The best order of 6 unequal inverse-square repellers in a linear harmonic trap

6 classical particles move on the x axis: 1 of kind A (charge q = 2, trap energy x²), 2 of kind B (charge q = 4, trap energy 2x²), 2 of kind C (charge q = 6, trap energy 3x²) and 1 of kind D (charge q = 9, trap energy 4.5x²). A pair at distance r adds qq′/r². Find the order in the ground state, and enclose its energy E₀.

Bounds, including the cost of other orders, are rounded outwards (lower ones down, upper ones up), and the closest rival's energy down and its slack up. Percentages come from the printed bounds.

Clusters first. Write each trap energy as kx²/2. The k total 31, so Lagrange's identity bounds the trap energy below by Σ_pairs kk′r²/62, and each pair can be minimized alone.
pair | number | energy | best r | minimum
AB | 2 | (4/31)r² + 8/r² | 2.806 | 2.0320
AC | 2 | (6/31)r² + 12/r² | 2.806 | 3.0480
AD | 1 | (9/31)r² + 18/r² | 2.806 | 4.5720
BB | 1 | (8/31)r² + 16/r² | 2.806 | 4.0640
BC | 4 | (12/31)r² + 24/r² | 2.806 | 6.0960
BD | 2 | (18/31)r² + 36/r² | 2.806 | 9.1440
CC | 1 | (18/31)r² + 36/r² | 2.806 | 9.1440
CD | 2 | (27/31)r² + 54/r² | 2.806 | 13.7160
So E₀ ≥ 98.04. The sum of a triple's three such pair energies has the minimum (certified as below) ABB 9.648 (×1), ACB 12.872 (×4), ADB 17.593 (×2), ACC 17.618 (×1), ADC 23.961 (×2), BCB 19.384 (×2), BDB 25.823 (×1), BCC 25.727 (×2), BDC 33.898 (×4), CDC 43.614 (×1). Each pair lies in 4 triples, and dividing the total by 4 gives E₀ ≥ 114.27. The 15 clusters of 4, divided by 6, give 129.70. The 6 clusters of 5, divided by 4, give 143.21.

In a fixed order each pair energy is convex in x′ − x, so it lies above its tangent at trial positions, a constant force 2qq′/r³. The particles then decouple. With G the net force on one from the others, minimizing kx²/2 − Gx gives E ≥ E_trial − Σ (kx − G)²/(2k) for that whole order. Take ABCDCB at −4.21, −2.88, −1.42, 0.26, 1.98, 3.57. For each later particle, a row gives the distance, the pair energy and the force on that particle.
A₁ | 1.33, 4.52258, 6.8009 | 2.79, 1.5416, 1.1051 | 4.47, 0.90086, 0.4031 | 6.19, 0.31318, 0.1012 | 7.78, 0.13217, 0.034
B₂ | 1.46, 11.25915, 15.4235 | 3.14, 3.65126, 2.3256 | 4.86, 1.01611, 0.4182 | 6.45, 0.38459, 0.1193
C₃ | 1.68, 19.13265, 22.777 | 3.4, 3.11419, 1.8319 | 4.99, 0.96385, 0.3863
D₄ | 1.72, 18.25311, 21.2245 | 3.31, 3.28584, 1.9854
C₅ | 1.59, 9.4933, 11.9413
particle | G | kx | slack
A₁ | −8.4443 | −8.42 | 0.00015
B₂ | −11.4857 | −11.52 | 0.00015
C₃ | −8.4666 | −8.52 | 0.00024
D₄ | 2.2958 | 2.34 | 0.00011
C₅ | 11.6345 | 11.88 | 0.0050
B₆ | 14.4663 | 14.28 | 0.0043
The rows' pair energies sum to 7.41039 + 16.31111 + 23.21069 + 21.53895 + 9.4933, and the trap adds 77.91730. The minimum for ABCDCB is therefore in [155.8717, 155.8818].

trial for ABCDCB | lower | upper | gap/E₀
equal spacing 1.6 from −4.5, matched to the equilibrium | 143 | 158 | 9.6%
equilibrium rounded to 0.1 | 155.11 | 155.95 | 0.54%
equilibrium rounded to 0.01 | 155.8717 | 155.8818 | 0.0065%
equilibrium rounded to 0.001 | 155.88045 | 155.88095 | 0.00032%
Measured from the final upper bound, the cluster bounds leave 37%, 27%, 17% and 8.1%.

The closest rival, ABDCCB, taken at −4.14, −2.8, −1.15, 0.52, 2.04, 3.62, has the unbalanced forces −0.09, −0.034, 0.546, −0.496, −0.055, 0.119, so it can't go below its energy less its slack, 156.501 − 0.042 = 156.459. Certifying all 90 orders (up to reflection) at their equilibria, in interval arithmetic, took 0.1 s. The table has the lowest 14 and the highest two.
rank | order | spacings | E, at least
1 | ABCDCB | 1.33, 1.46, 1.68, 1.72, 1.60 | 155.88092
2 | ABDCCB | 1.34, 1.65, 1.66, 1.52, 1.58 | 156.498
3 | ACCDBB | 1.51, 1.57, 1.66, 1.58, 1.42 | 156.689
4 | ACDCBB | 1.53, 1.77, 1.66, 1.39, 1.40 | 156.92
5 | ACBDCB | 1.50, 1.40, 1.50, 1.71, 1.59 | 157.35
6 | ABCCDB | 1.33, 1.45, 1.48, 1.67, 1.80 | 157.52
7 | ACDBCB | 1.52, 1.77, 1.49, 1.36, 1.57 | 157.91
8 | BACDCB | 1.17, 1.21, 1.67, 1.72, 1.60 | 158.03
9 | ABCDBC | 1.33, 1.46, 1.67, 1.54, 1.49 | 158.21
10 | ABBDCC | 1.32, 1.29, 1.52, 1.68, 1.66 | 158.44
11 | BADCCB | 1.19, 1.39, 1.66, 1.52, 1.58 | 158.45
12 | ABDCBC | 1.34, 1.65, 1.65, 1.35, 1.47 | 159.04
13 | ACBCDB | 1.50, 1.39, 1.32, 1.66, 1.80 | 159.21
14 | ACCBDB | 1.51, 1.55, 1.31, 1.49, 1.79 | 159.43
89 | CCABBD | 1.61, 1.07, 0.94, 1.14, 1.53 | 172.33
90 | CCBABD | 1.62, 1.28, 0.93, 0.94, 1.52 | 172.57
The first equilibrium's energy is at most 155.88093. So 155.88092 ≤ E₀ ≤ 155.88093, and the ground state is ABCDCB. Any inequivalent order costs at least 0.61 more, about 0.39% of E₀.